Slowest relaxation of a stirred mixture of 3 species

N particles react by
2A ⇌ A + C, k = 2 forward, 1 back
2A ⇌ 2B, k = 18 forward, 2 back
A + B ⇌ 2B, k = 6 forward, 2 back
A + C ⇌ B + C, k = 6 forward, 2 back
2B ⇌ B + C, k = 2 forward, 3 back
at rates k·nn′/N, or k·n(n − 1)/N for like reactants. Bound the master equation's least nonzero decay rate Δ, over all compositions, as N → ∞.

All bounds are rounded outwards (lower ones down, upper ones up). The percentage width comes from the printed bounds.

Write dp/dt = −Hp/N. Detailed balance holds at A:B:C = 1:3:2, so H is similar to a sum of positive terms hᵢⱼ, one for each pair of particles. Two particles: H = [[40,0,−1,−4,0], [0,6,0,−4,0], [−4,0,7,0,−2], [−36,−6,0,12,−3], [0,0,−6,−4,5]] on AA,AB,AC,BB,BC; and H = 0 on any other pair. So a pair term has norm at most 44.658.

Upper bounds. The fractions obey a′ = −38a² − 6ab − 5ac + 6b² + 2bc, b′ = 36a² + 6ab + 6ac − 8b² + bc, c′ = 2a² − ac + 2b² − 3bc. Near an equilibrium, linear observables are eigenfunctions up to an error of order 1/√N, so each nonzero eigenvalue x of the linearized dynamics is at least Δ. Among the species present, its matrix is minus the Jacobian. For absent species it is instead minus the rate matrix of one such particle in that background, which counts as lost when a reaction leaves two of them. For example, by composition A:B:C,
0:0:1 has [[7,−2,0], [−6,5,0], [0,0,0]], x(x² − 12x + 23) = 0, so Δ ≤ 6 − √13 ≤ 2.3945.
1:3:2 has [[104,−34,−1], [−102,40,−9], [−2,−6,10]]/6, x(3x² − 77x + 173) = 0, so Δ ≤ (77 − √3853)/6 ≤ 2.488.

Lower bounds. H² sums products of pair terms that coincide (≥ 0), share one particle (T) or are disjoint (R ≥ 0). If T + tR ≥ κH for n particles and some fixed t, averaging over the n-subsets of N particles gives T + tR(n − 3)/(N − 3) ≥ κH(N − 2)/(n − 2). For large N the left side is at most H², so Δ ≥ κ/(n − 2). For n = 3, κ is the least generalized eigenvalue away from the zero mode. On the class of connected states on which H acts:
AAA,AAB,AAC,ABB,ABC,ACC,BBB,BBC,BCC: H = [[120,0,−2,−4,0,0,0,0,0], [0,52,0,−4,−1,0,−12,0,0], [−12,0,54,0,−2,−2,0,−4,0], [−108,−12,0,24,−3,0,−12,0,0], [0,−4,−12,−4,18,0,0,−8,0], [0,0,−4,0,0,14,0,0,−4], [0,−36,0,−12,0,0,36,−6,0], [0,0,−36,0,−12,0,−12,22,−6], [0,0,0,0,0,−12,0,−4,10]], T = [[9612,0,−254,−368,2,4,48,8,0], [0,1320,12,−132,−23,0,−384,52,0], [−1524,8,1238,32,−96,−42,48,−80,4], [−9936,−396,144,768,−63,0,−360,72,0], [72,−92,−576,−84,286,24,120,−152,24], [48,0,−84,0,8,122,0,8,−48], [1296,−1152,216,−360,90,0,972,−246,36], [432,312,−720,144,−228,36,−492,398,−90], [0,0,24,0,24,−144,48,−60,74]], κ = −0.6021
That proves nothing.

Lower bounds on Δ as n grows. Knabe's version uses only the n-particle gap ε and the pair term's norm, and the other columns are κ/(n − 2):
n | largest matrix | gap ε of H ≥ | Knabe (ε − 44.658)/(n − 2) | t = 0 | t = 1 | t = 100 | seconds
3 | 9 | 5.164 | none | fails (≈ −0.60) | fails (≈ −0.60) | fails (≈ −0.60) | 0.01
4 | 14 | 6.241 | none | fails (≈ −0.20) | 0.0298 | 1.01 | 0.02
5 | 20 | 7.479 | none | 0.00555 | 0.375 | 1.51 | 0.02
7 | 35 | 10.61 | none | 0.223 | 0.823 | 2.07 | 0.03
10 | 65 | 16.88 | none | 0.372 | 1.29 | 2.345 | 0.04
15 | 135 | 29.86 | none | 0.479 | 1.79 | 2.3871 | 0.09
25 | 350 | 54.79 | 0.440 | 0.559 | 2.11 | 2.3906 | 0.8

So 2.3906 ≤ Δ ≤ 2.3945, a width of 0.16% of the upper bound. A worst state (uncertified) at n = 25, t = 100 has mean composition 1:3:96%, against 0:0:100% for the best equilibrium above.